# Onsager's bound, improved by the squares of the random-phase approximation: 7 electrons in 5 orbitals of the radical NC1=[C]O1

The radical C₂H₂NO (SMILES NC1=[C]O1, with its heavy atoms numbered from the left). Bond lengths in Å: C2–C3 1.35; C3–O 1.51; C2–O 1.34. We keep 7 electrons in 5 localized ROHF/6-31G orbitals of the doublet, and freeze the other 22. Filled in the mean field: 1 = sp(O), 2 = π(C2–O), 3 = sp(C3). Half filled: 4 = p(C2) + p(C3) − p(O). Empty: 5 = π*(C2–C3). The exchange integrals (pq|pq) listed below are rounded up, to keep the repulsion positive.

H = Σ h_pq E_pq + ½ Σ (pq|rs) (E_pq E_rs − δ_qr E_ps), where E_pq = a†_p↑ a_q↑ + a†_p↓ a_q↓. It is defined by these rounded integrals, in millihartree, with h_pq = h_qp and (pq|rs) = (qp|rs) = (rs|pq). Any others are zero.
h11 = −3811, h22 = −3279, h33 = −2615, h44 = −2608, h55 = −2102, h13 = 5, h24 = 368, h25 = 222, h45 = 108
(11|11) = 874, (11|22) = 611, (11|33) = 253, (11|44) = 400, (11|55) = 298, (22|22) = 583, (22|33) = 301, (22|44) = 424, (22|55) = 368, (33|33) = 643, (33|44) = 416, (33|55) = 381, (44|44) = 430, (44|55) = 403, (55|55) = 479
(12|12) = 84, (13|13) = 1, (14|14) = 38, (15|15) = 5, (23|23) = 8, (24|24) = 114, (25|25) = 48, (34|34) = 50, (35|35) = 41, (45|45) = 99
(11|13) = 2, (11|24) = −198, (11|25) = −55, (11|45) = 43, (22|13) = −2, (22|24) = −128, (22|25) = −29, (22|45) = 33, (33|13) = −7, (33|24) = 63, (33|25) = −54, (33|45) = −133, (44|13) = −4, (44|24) = −5, (44|25) = −26, (44|45) = −41, (55|13) = −2, (55|24) = 50, (55|25) = 37, (55|45) = 14
(12|14) = −55, (12|15) = −17, (12|34) = 5, (12|35) = −3, (13|24) = −1, (13|25) = 2, (13|45) = 4, (14|15) = 12, (14|23) = −1, (14|34) = −6, (14|35) = 5, (15|23) = 1, (15|34) = 1, (23|34) = 19, (23|35) = −17, (24|25) = 27, (24|45) = −34, (25|45) = 50, (34|35) = −44

Proved bounds are rounded outwards, the gaps between them come from the printed numbers, and a number after “at most” is rounded up. Means, estimates and other approximate numbers below are rounded one at a time, so a list of them can miss its exact total in the last digit, and one that shows as zero may just be small. The bounds and gains that are used to compare choices come from unrounded coefficients, so a proof with rounded ones can differ from them. Choices that are combined are tuned again together, so their gains do not simply add.

The aim is to bound the lowest energy E of 7 electrons from below, by writing H as nonnegative operators plus a one-electron operator. Write E12 for E_pq with p = 1 and q = 2, n1 = E11, T12 = E12 + E21 and |A|² = A†A.

## The repulsion as a sum of squares

Measure the densities from their mean-field values: δn1 = n1 − 2, δn2 = n2 − 2, δn3 = n3 − 2, δn4 = n4 − 1 and δn5 = n5. Let X_pq be δn_p for p = q and T_pq for p < q, and W = ½ Σ (pq|rs) X_pq X_rs, summed over p ≤ q and r ≤ s. Then H − W = Σ h_pq E_pq + J − S. Here J is the mean field's Hartree potential less its Hartree energy, and S = ½ Σ (pr|rq) E_pq is the self-interaction:
J = −11555 + 3876 n1 + 3414 n2 + 2810 n3 + 2910 n4 + 2497 n5 − 18 T13 − 531 T24 − 302 T25 − 155 T45
S = 501 n1 + 418.5 n2 + 371.5 n3 + 365.5 n4 + 336 n5 − 5.5 T13 − 59.5 T24 − 30 T25 − 16 T45

Completing the square in each X in turn (a Cholesky factorization) writes W as a sum of squares of Hermitian operators, whose weights are all positive: δn1 437, δn2 78, δn3 235, δn4 20, δn5 43, T12 42, T13 0.40, T14 0.99, T15 0.59, T23 2.9, T24 4.5, T25 2.8, T34 2.2, T35 0.52, T45 3.0. Dropping W, as Onsager did, leaves
H ≥ −11555 − 436 n1 − 283.5 n2 − 176.5 n3 − 63.5 n4 + 59 n5 − 7.5 T13 − 103.5 T24 − 50 T25 − 31 T45
A one-electron operator is least when the lowest eigenvectors of its matrix are filled with two electrons each. Its eigenvalues, rounded down, are −436.3, −333.1, −176.3, −23.7 and 68.7, so E ≥ −11555 − 2·436.3 − 2·333.1 − 2·176.3 − 23.7 = −13470.1. Here and below, weights and slacks are shown rounded, but the weights' signs and the bounds on the eigenvalues were checked in exact arithmetic.

## A trial state

H is small enough to diagonalize numerically, so we use the ground state and its energy to choose a short trial state, allowing up to seven configurations and 26 determinants in all. For an upper bound, mix these configurations, where |222↑0⟩ means a†_1↑ a†_1↓ a†_2↑ a†_2↓ a†_3↑ a†_3↓ a†_4↑ acting on the vacuum, and so on:
φ1 = |222↑0⟩
φ2 = |2↑202⟩
φ3 = |2↑2↑↓⟩ − 2|2↑2↓↑⟩ + |2↓2↑↑⟩
φ4 = |202↑2⟩
φ5 = |2202↑⟩
φ6 = |220↑2⟩
φ7 = |2↑220⟩
The determinant |222↑0⟩ has the energy −2·3811 − 2·3279 − 2·2615 − 2608 + 874 + 583 + 643 + 4·611 + 4·253 + 2·400 + 4·301 + 2·424 + 2·416 − 2·84 − 2·1 − 38 − 2·8 − 114 − 50 = −13166. By the Slater–Condon rules, the lower triangle of ⟨φi|H + 13166|φj⟩ is
φ1: 0
φ2: −50, 881
φ3: 102, 21, 4161
φ4: 48, 184, −102, 1383
φ5: 44, 0, 57, 0, 809
φ6: 41, −19, 0, 8, −194, 1147
φ7: −1, 99, −225, −50, 17, 0, 330
Take ψ = 100 φ1 + 7 φ2 − 3 φ3 − 5 φ4 − 6 φ5 − 4 φ6 − 4 φ7. Then ⟨ψ|H + 13166|ψ⟩ = −130877 and ⟨ψ|ψ⟩ = 10196, so E ≤ −13166 − 130877/10196 ≤ −13178.8.

## Where the slack is

Dropping W treats every X as if it could stay at zero. But in |222↑0⟩ a transition density T_ia, from an orbital i to an emptier orbital a, has ⟨T_ia²⟩ = n_i − n_a, so the loss should be near ½ Σ (n_i − n_a)(ia|ia) = 0.5·38 + 5 + 0.5·114 + 48 + 0.5·50 + 41 + 0.5·99 = 244.5. The bounds are in fact about 291.3 apart, of which ⟨W⟩ in ψ is 230.7, and 60.5 is the one-electron operator's mean in ψ above its minimum. Rounding accounts for the remaining 0.1.

## Squares that nearly vanish on the ground state

The de-excitation E_ia gives zero on the mean-field state, so a square built around it wastes little. With a little T_ia added, w E_ia + c T_ia = (w + c) E_ia + c E_ai has the form of an annihilation operator of the random-phase approximation. For any C = Σ c_pq X_pq and w > 0,
|w E_ia + C|²/w = w E_ai E_ia + ½ (T_ia C + C T_ia) + C²/w + ½ [E_ai − E_ia, C].
The two middle terms come out of W. The commutator is a one-electron operator, by [E_pq, E_rs] = δ_qr E_ps − δ_ps E_rq. The first term has to be paid for by the gap between the two orbitals' levels, which are the coefficients of n_i and n_a in the bound on H above. The operator E_ai E_ia is at most 2, and vanishes if a is empty or i is full, so for any split w = u + v with u, v ≥ 0,
2u (2 − n_i) + 2v n_a − w E_ai E_ia ≥ 0.
Subtracting this from H raises level i by 2u and lowers level a by 2v. For an estimate take C = c T_ia alone. It uses up the term ½ K T_ia² of W, where K = (ia|ia), when c + c²/w = K/2, and its commutator c (n_a − n_i) then gains c for each electron that i has more than a. The levels meet when 2w + 2c reaches their gap Δ, which gives c = KΔ/(2K + 2Δ).

| excitation i → a | K | Δ | c | w | estimated gain |
| --- | --- | --- | --- | --- | --- |
| 1 → 4 | 38 | 372.5 | 17 | 169 | 17 |
| 1 → 5 | 5 | 495 | 2.5 | 245 | 5 |
| 2 → 4 | 114 | 220 | 38 | 72 | 38 |
| 2 → 5 | 48 | 342.5 | 21 | 150 | 42 |
| 3 → 4 | 50 | 113 | 17.3 | 39 | 17 |
| 3 → 5 | 41 | 235.5 | 17.5 | 100 | 35 |
| 4 → 5 | 99 | 122.5 | 27 | 34 | 27 |

Excitations that share an orbital have to share its distance from the Fermi level, so begin with the best set that share none, leaving out any that gains under a tenth as much as the largest. That is 2 → 4 and 3 → 5, for an estimated gain of 73. Once T_ia² is used up, W can stay positive only if its other terms with T_ia go too. So each further X_pq enters C with about (ia|pq)/(1 + 2c/w), less whatever any other squares already take of that coupling. Since all the levels have to fit around one Fermi level, we take w and its split into u and v from a numerical optimization of every coefficient, and then tune them to suit this rule for C.

For 2 → 4 take u = 19 and v = 0:
76 − 38 n2 − 19 E42E24 ≥ 0
|19 E24 + C24|²/19 ≥ 0, with C24 = 24.2 T24 − 55 δn1 − 36 δn2 + 17 δn3 − δn4 + 14 δn5 + 7 T25 − 9 T45
½ [E42 − E24, C24] = −24.2 n2 + 24.2 n4 − 17.5 T24 + 4.5 T25 + 3.5 T45

For 3 → 5 take u = 57 and v = 6:
228 − 114 n3 + 12 n5 − 63 E53E35 ≥ 0
|63 E35 + C35|²/63 ≥ 0, with C35 = 16.1 T35 − 2 T12 + 3 T14 − 11 T23 − 29 T34
½ [E53 − E35, C35] = −16.1 n3 + 16.1 n5 − 5.5 T25 − 14.5 T45

Subtract all these nonnegative operators from H. An exact Cholesky factorization confirms that what remains of W is still a sum of squares. Its terms in the T_ia² are roughly
19 T14² + 2.5 T15² + 2.0 T24² + 21 T25² + 12 T34² + 0.29 T35² + 45 T45²
Dropping it leaves
H ≥ −11859 − 436 n1 − 221.3 n2 − 46.4 n3 − 87.7 n4 + 30.9 n5 − 7.5 T13 − 86 T24 − 49 T25 − 20 T45
Its eigenvalues, rounded down, are −436.2, −272.6, −46.3, −45.8 and 40.2, so E ≥ −11859 − 2·436.2 − 2·272.6 − 2·46.3 − 45.8 = −13415.

The lower bound is at most 236.2 below the upper bound. Evaluating each nonnegative part in ψ shows where that slack lies.

| part | slack |
| --- | --- |
| the bound on E42E24 | 0.4 |
| the square for 2 → 4 | 40.4 |
| the bound on E53E35 | 1.1 |
| the square for 3 → 5 | 14.1 |
| what remains of W | 120.3 |
| the one-electron part | 59.9 |

## What to add next

- A square for another excitation takes its exchange integral out of W, but competes for the same gaps.
- The bound on E_ai E_ia is loose when both electrons have moved from i to a. Squares of pair operators can put that slack to use. A plain square leaves a loss of K − 2c = K²/(K + Δ), which is roughly twice the pair's true correlation energy, so they should win back about half of that.
- Any sum q of the δn is an integer, so q(q + 1) ≥ 0 and q(q − 1) ≥ 0. Subtracting a multiple of the first spends some of W to lower those orbitals' levels, and of the second to raise them, which can leave more room for u and v.
- A leftover term in T_ia lets the one-electron part mix i and a without paying any repulsion. Centring the squares on another density adds that density's potential, which can cancel the term.

With every coefficient optimized numerically, the inequalities used so far would give about −13413.6. The table has a selection of candidates. The last column is how much each candidate would add to that, optimized in the same way (computed, not proved).

| candidate | evidence | gain |
| --- | --- | --- |
| a square for 1 → 4 | what remains of W's T14² term is 19 in ψ, and level 4 is now 348 above level 1 | 28.4 |
| a square for 1 → 5 | what remains of W's T15² term is 5 in ψ, and level 5 is now 467 above level 1 | 8.1 |
| a square for 2 → 5 | what remains of W's T25² term is 38 in ψ, and level 5 is now 252 above level 2 | 39.6 |
| a square for 3 → 4 | what remains of W's T34² term is 12 in ψ, and level 4 is now 41 below level 3 | 2.2 |
| a square for 4 → 5 | what remains of W's T45² term is 46 in ψ, and level 5 is now 119 above level 4 | 37.3 |
| pair squares for 3 → 5 | ½ K²/(K + Δ) ≈ 3.0 | 4.5 |
| a downward shift of levels 3 and 5 | now at −46 and 31 | 0.0 |
| an upward shift of levels 3 and 5 | now at −46 and 31 | 0.0 |
| a downward shift of level 4 | now at −88 | 0.0 |
| an upward shift of level 4 | now at −88 | 0.7 |
| new centres | T24 has the coefficient −86, and level 4 is now 134 above level 2 | 49.6 |

Go through the best candidates in order of gain, keeping each that still adds enough to those already kept, up to three now and two more in a second and last round. What counts as enough is set afresh in each round, from its best gain and the distance to the upper bound. Take new centres, a square for 2 → 5 and a square for 4 → 5, for a bound of about −13304.7.

After that the others would add: a square for 1 → 4, 21.6; a square for 1 → 5, 4.1; a square for 3 → 4, 2.9; pair squares for 3 → 5, 4.1; a downward shift of levels 3 and 5, 0.0; an upward shift of levels 3 and 5, 0.2; a downward shift of level 4, 0.0; an upward shift of level 4, 0.3.

Take a square for 1 → 4 as well, for a bound of about −13283.1.

## The improved proof

Start again from Onsager's form of H, with new weights and with operators D in place of the C. The weights are found as before, and the D follow the same rule as the C. With that rule and the rounding, the proof can fall short of the optimized bound.

For 2 → 4 take u = 53 and v = 0:
212 − 106 n2 − 53 E42E24 ≥ 0
|53 E24 + D24|²/53 ≥ 0, with D24 = 32.6 T24 − 80.8 δn1 − 52.8 δn2 + 24 δn3 − 2.8 δn4 + 19.2 δn5 − 0.4 T13 + 5.9 T25 − 10.3 T45
½ [E42 − E24, D24] = −32.6 n2 + 32.6 n4 − 25 T24 + 5.15 T25 + 2.95 T45

For 3 → 5 take u = 42 and v = 0:
168 − 84 n3 − 42 E53E35 ≥ 0
|42 E35 + D35|²/42 ≥ 0, with D35 = 15 T35 − T12 + 1.2 T14 − 0.2 T15 − 9.9 T23 − 25.6 T34
½ [E53 − E35, D35] = −15 n3 + 15 n5 + 0.1 T13 − 4.95 T25 − 12.8 T45

For 2 → 5 take u = 33 and v = 15:
132 − 66 n2 + 30 n5 − 48 E52E25 ≥ 0
|48 E25 + D25|²/48 ≥ 0, with D25 = 16 T25 − 26.1 δn1 − 13.1 δn2 − 23.3 δn3 − 11.4 δn4 + 18.9 δn5 + 0.9 T13 + 10.6 T24 + 19.2 T45
½ [E52 − E25, D25] = −16 n2 + 16 n5 − 9.6 T24 − 16 T25 + 5.3 T45

For 4 → 5 take u = 0 and v = 49:
98 n5 − 49 E54E45 ≥ 0
|49 E45 + D45|²/49 ≥ 0, with D45 = 25.9 T45 + 15.8 δn1 + 11.2 δn2 − 50.9 δn3 − 16 δn4 + 3.1 δn5 + 1.5 T13 − 9.5 T24 + 9.8 T25
½ [E54 − E45, D45] = −25.9 n4 + 25.9 n5 − 4.9 T24 − 4.75 T25 − 9.55 T45

For 1 → 4 take u = 175 and v = 0:
700 − 350 n1 − 175 E41E14 ≥ 0
|175 E14 + D14|²/175 ≥ 0, with D14 = 17.2 T14 − 45.9 T12 + 10 T15 − 0.4 T23 − 3.8 T34 + 2.5 T35
½ [E41 − E14, D14] = −17.2 n1 + 17.2 n4 + 1.9 T13 − 22.95 T24 + 5 T45

To recentre, replace each X by X − x in the D and in what remains of W, and each E_ia in its square by E_ia − x_ia/2. These squares stay nonnegative, and the commutators don't change. The x are tuned numerically along with the weights, and x_ia tends to have the opposite sign to the leftover coefficient of T_ia:
−0.1 for δn2, −0.08 for δn3, 0.1 for δn4, 0.1 for δn5, 0.04 for T13, 0.22 for T24, 0.1 for T25, 0.16 for T45
The old squares minus the new ones is linear in the X, and joins the one-electron part. It is Σ (pq|rs) x_pq (X_rs − ½ x_rs) + ½ Σ w x_ia (T_ia − ½ x_ia). That comes to
186.5387 − 53.64 n1 − 29.04 n2 − 14.94 n3 − 2.8 n4 + 37.78 n5 + 0.82 T13 + 40.39 T24 + 29.54 T25 + 22.08 T45

Subtract all these nonnegative operators from H. An exact Cholesky factorization confirms that what remains of W is still a sum of squares. Its terms in the T_ia² are roughly
0.075 T14² + 1.9 T15² + 0.17 T24² + 0.050 T25² + 9.3 T34² + 0.11 T35² + 0.23 T45²
Dropping it leaves
H ≥ −12580.4613 − 122.44 n1 − 91.94 n2 − 92.44 n3 − 90.2 n4 − 88.12 n5 − 8.68 T13 − 0.66 T24 + 0.09 T25 + 0.18 T45
Its eigenvalues, rounded down, are −124.8, −92.2, −90.2, −90 and −88.2, so E ≥ −12580.4613 − 2·124.8 − 2·92.2 − 2·90.2 − 90 = −13284.8613.

The lower bound is at most 106.1 below the upper bound. Evaluating each nonnegative part in ψ shows where that slack lies.

| part | slack |
| --- | --- |
| the bound on E42E24 | 1.1 |
| the square for 2 → 4 | 25.9 |
| the bound on E53E35 | 0.6 |
| the square for 3 → 5 | 18.5 |
| the bound on E52E25 | 1.4 |
| the square for 2 → 5 | 18.0 |
| the bound on E54E45 | 1.5 |
| the square for 4 → 5 | 17.1 |
| the bound on E41E14 | 0.0 |
| the square for 1 → 4 | 3.5 |
| what remains of W | 17.7 |
| the one-electron part | 0.6 |
| rounding of the total and of the rows above | 0.2 |

## Result

So, rounding outwards, −13284.9 ≤ E ≤ −13178.8 is proved for this Hamiltonian. The window is 106.1 millihartree wide, against the 12.8 by which the upper bound lies below the mean-field determinant. Diagonalizing in floating point gives E ≈ −13179.5, which isn't part of the proof.